The mixture A₅B in a one-dimensional trap, with contact forces

Five bosons A of mass 6 and one particle B of mass 1 move in ℝ, each with p²/2m + ½mx² (ħ = ω = 1). A pair at distance r has V = δ(r) for AA and V = −1.5δ(r) for AB. E is the ground-state energy.

Bounds, including those on the pairs' levels, are rounded outwards (lower ones down, upper ones up). The gap and percentages come from the printed numbers.

The total mass is 30 + 1 = 31. Post's identity makes H − 1/2 a sum of pair terms ½wp² + ½kr² + V, with k = mm′/31 and w = (m + m′)²/(31mm′). For gδ(r) the lowest level is η√(wk), where 2Γ(¾ − η/2)/Γ(¼ − η/2) = −γ and γ = g/(w³k)^¼.
pair | number | k | w | √(wk) | γ | η | level ≥
AA | 10 | 36/31 | 4/31 | 0.3871 | 4.474 | 1.2755 | 0.4937
AB | 5 | 6/31 | 49/186 | 0.22581 | −6.150091 | −18.90521 | −4.2690
So E ≥ 0.5 + 10 × 0.4937 − 5 × 4.2690 = −15.9080.

The internal kinetic energy of A₅ can be reshared, since any normalized mix of pᵢ − P/N, pⱼ − P′/N′ and two species' relative momentum is conjugate to r, with P and P′ their total momenta. A share s from N bosons of total mass M gives like pairs w = 4s/M, and n unlike pairs √w = Σ√(s(N − 1)²/Mn) + √((M + M′)²/31MM′n). A gives 0.24 (was 30/31) to AA and 0.76 (was 1/31) to AB (9 ms to optimize).
pair | w, rounded down | √(wk) | γ | η | level ≥
AA | 0.24 × 2/15 ≥ 0.032000 | 0.1928 | 12.732 | 1.4143 | 0.2726
AB | [√(0.76 × 8/75) + √(31/150)]² ≥ 0.54660 | 0.32526 | −3.557473 | −6.30826 | −2.0519
Now E ≥ 0.5 + 10 × 0.2726 − 5 × 2.0519 = −7.0335.

From above take exp(−½Σar²), with a = 0.37 for AA and 1 for AB. A pair has ⟨r²⟩ = (1/2)R and ⟨δ⟩ = 1/√(πR), where R is its resistance in a network of conductances a. Modes within A have stiffness 5 × 0.37 + 1 × 1 = 2.85. Energies are rounded up.
pair | R | (1/4)a(1/m + 1/m′) | (1/4)kR | ⟨V⟩ | all such pairs
AA | 2/2.85 ≈ 0.7018 | 0.0309 | 0.2038 | 0.6735 | 9.0820
AB | (4/5)/2.85 + 1/5.000 ≈ 0.4807 | 0.2917 | 0.0233 | −1.2206 | −4.5280
With the centre of mass, E ≤ 5.0540.

So −7.0335 ≤ E ≤ 5.0540. The gap 12.0875 is 94% of the trial state's Σ|⟨V⟩| = 12.8, and resharing closed 42% of Post's. Gaussians of the unrounded widths overshoot the reshared levels by totals of 6.1610 for AA and 5.6944 for AB, leaving 0.2321 for the trial state's extra kinetic energy and rounding. Whether E is above the free 3 stays open.

Changing only AB gives:
V for AB | A's share to AB | Post | reshared | upper
1.5δ(r) | 0.039 | 6.939 | 6.940 | 12.519
−0.75δ(r) | 0.38 | 0.128 | 1.435 | 7.829
−3δ(r) | 0.968 | −79.970 | −35.820 | −2.984